The dipole polarizability of a state bound exactly at threshold, in three dimensions

One particle moves in the 3D continuum with H = −½∇² + V and V = (66r² − 18)/(1 + r²)². The positive function ψ = (1 + r²)⁻⁶ solves Hψ = Eψ with E = 0, and so is the ground state. For W = r cos θ, bound α = 2⟨Wψ|(H − E)⁻¹|Wψ⟩/⟨ψ|ψ⟩ from both sides, using only averages in ψ. Bounds are rounded outwards. Widths are taken from the printed bounds; other table entries, intermediate steps and diagnostics use unrounded values.

As an exception, percentages come from the printed numbers.

The density ψ² has ⟨r²⟩ = 3/19 and ⟨r⁴⟩ = 15/323. With u = rψ′/ψ, ⟨u²⟩ = 45/13, ⟨u²r²⟩ = 315/247 and ⟨u²r⁴⟩ = 2835/4199, and by parts ⟨2urᵏ⟩ = −(k + 3)⟨rᵏ⟩. The angular factor Y = cos θ has mean square 1/3, and −r²∇²Y = 2Y.

For a trial response Fψ, the energy above E is ½⟨|∇F|²⟩, so Hylleraas's principle reads α ≥ ⟨4FW − |∇F|²⟩. With F = f(r)Y this is (1/3)⟨4fr − f′² − 2f²/r²⟩. The best multiple of r gives Kirkwood's α ≥ (1/3)×(6/19)²/3 = 4/361 ≈ 0.01108. Adding r³ gives the matrix [3, 15/19; 15/19, 165/323] and source v = (6/19, 30/323), so f = 3r/31 + r³/31 and α ≥ (1/3)×(336/10013) = 112/10013 ≈ 0.011185.

From above, take any flow J that carries the induced charge, −∇·(ψ²J) = 2ψ²W. Then ⟨4FW − |∇F|²⟩ = ⟨|J|² − |J − ∇F|²⟩, so α ≤ ⟨|J|²⟩ (Thomson's principle), with no need for a gap. For J = aY r̂ + br∇Y, any a(r) fixes 2b = 2r² + ra′ + (2 + 2u)a, and α ≤ (1/3)⟨a² + 2b²⟩. A purely angular flow gives α ≤ (2/3)⟨r⁴⟩ = 10/323 ≈ 0.03096. For a = c, the bound is (1/6)[60/323 − 2×(18/19)c + Bc²], with B = 4×(45/13) − 6 = 102/13. At c = 39/323 it is α ≤ 73/6137 ≈ 0.01190. Two terms have B = [102/13, 480/247; 480/247, 3930/4199] and the source 3v, so a = 3/31 + 3r²/31 and α ≤ 112/10013 ≈ 0.011186.

With n terms on each side (powers 1, 3, 5, 7, … in f, and one lower in a):
n | ms | α ≥ | α ≤ | width/α
1 | 0.6 | 0.01108 | 0.01190 | 7.3%
2 | 2 | 112/10013 | 112/10013 | 0

The bounds meet, so J = ∇F and α is exact. Kirkwood's value, 4/361, is 0.94% too low. The continuum starts at E itself, so no bound that divides by a gap applies.